Bounds from concavity in the spinless t–V model on the square bilayer at n = 1/2

Spinless fermions move on an infinite two-dimensional lattice with sites A and B in each cell. Each cell's bonds, with the far end's cell offset in brackets, are of two types:
  α: A–A(1,0), B–B(1,0), A–A(0,1), B–B(0,1), with t = 1
  β (between the layers): A–B, with t = 1.5
Each site has five bonds.

  H = Σ_bonds [−t T_ij + V q_i q_j],

with T_ij = c†_i c_j + h.c. and q_i = n_i − ½. Here V = −0.5. There are n = 1/2 fermions per site, or 1 per cell, and e is the ground-state energy per site. What do energy bounds at other values of V prove about w = ⟨∂H/∂V⟩ per site, in any ground state at V = −0.5?

Bounds on e and w are rounded outwards (lower ones down, upper ones up), and a tiny safety margin can shift even round values. Gaps come from the printed numbers.

Here w = 2⟨q_i q_j on α bonds⟩ + 0.5⟨q_i q_j on β bonds⟩, averaged over equivalent terms. The ground state at V = −0.5 is a trial state at any other V, so e(V) ≤ e(−0.5) + (V + 0.5)w. A lower bound at a larger V therefore limits w from below, and one at a smaller V from above.

Lower bounds come from Anderson's argument. In a symmetry-averaged state equivalent terms have equal means, so one cell of H has the same mean as any cluster operator h with the same total coefficient for each type of term. That mean is at least the lowest level of h over all particle numbers. All sites are equivalent. The coefficients are optimized on the sites A01 A10 A11 B11 A12 A21, and then on A00 B00 A01 B01 A02 B02 A10 B10 A11 B11 A12 B12 A21, in 2 s a point. Sites are named by position, so B10 is site B of cell (1,0). Upper bounds are from mean-field states or strips in matrix-product states of bond dimension up to 64. The gap between the two is given relative to the energy that the upper bound gains over uncorrelated sites, filled at random. These have energy 0.

At V = −0.5, with sites numbered from 1 as listed, the coefficients on six sites round to
  h = −4(T_13 + T_23 + T_35 + T_36)/4 − 1.5 T_34 − 2(q_1 q_3 + q_2 q_3 + q_3 q_5 + q_3 q_6)/4 − 0.5 q_3 q_4.
With 0, 1, 2, … fermions the lowest levels are about −0.63, −2.425, −2.387, −2.375, −2.387, −2.425, −0.63. The proved minimum gives e ≥ −2.4246/2 ≥ −1.213.

At V = −1, the coefficients on six sites round to
  h = −4(T_13 + T_23 + T_35 + T_36)/4 − 1.5 T_34 − 4(q_1 q_3 + q_2 q_3 + q_3 q_5 + q_3 q_6)/4 − q_3 q_4.
The levels are about −1.25, −2.443, −2.30, −2.25, −2.30, −2.443, −1.25. The proved minimum gives e ≥ −2.4426/2 ≥ −1.222.

The table's other lower bounds, including all those on 13 sites, come from separate certificates that are not shown. Unless stated otherwise, what follows uses the better lower bound in each row.
V | lower bound, 6 sites | lower bound, 13 sites | upper bound | gap
−2 | −1.351 | −1.289 | – | –
−1.5 | −1.271 | −1.087 | – | –
−1 | −1.222 | −1.098 | −0.946 | 16%
−0.75 | −1.212 | −1.111 | – | –
−0.5 | −1.213 | −1.128 | −0.988 | 14%
−0.375 | −1.218 | −1.138 | – | –
−0.25 | −1.225 | −1.148 | −1.010 | 14%
−0.125 | −1.236 | −1.160 | – | –
0 | −1.251 | −1.173 | – | –

The chords from V = −0.5 are:
  to −2: w ≤ (−0.988 + 1.289)/1.5 ≤ 0.201
  to −1.5: w ≤ (−0.988 + 1.087) ≤ 0.099
  to −1: w ≤ (−0.988 + 1.098)/0.5 ≤ 0.220
  to −0.75: w ≤ (−0.988 + 1.111)/0.25 ≤ 0.492
  to −0.375: w ≥ (−1.138 + 0.988)/0.125 ≥ −1.200
  to −0.25: w ≥ (−1.148 + 0.988)/0.25 ≥ −0.640
  to −0.125: w ≥ (−1.160 + 0.988)/0.375 ≥ −0.459
  to 0: w ≥ (−1.173 + 0.988)/0.5 ≥ −0.370
So −0.370 ≤ w ≤ 0.099, from V = 0 and −1.5. The trial state has −0.085 (uncertified). With six sites the range is −0.526 to 0.242. The short chord to −0.375 is not the best, and over so small a step the gap 0.14 amounts to 1.1 in w.

At V = −1 the best chords go to 0 and −1.5: w ≥ (−1.173 + 0.946) ≥ −0.227 and w ≤ (−0.946 + 1.087)/0.5 ≤ 0.282, against −0.085 in the trial state.
At V = −0.25 the best chords go to 0 and −1.5: w ≥ (−1.173 + 1.010)/0.25 ≥ −0.652 and w ≤ (−1.010 + 1.087)/1.25 ≤ 0.062, against −0.085 in the trial state.
These two ranges overlap, so they do not prove that w changes at all. Concavity also fills in the table: e(−0.4375) is at least the average of −1.128 and −1.138, so at least −1.133, and at most −0.988 + 0.0625 × (0.099) ≤ −0.981.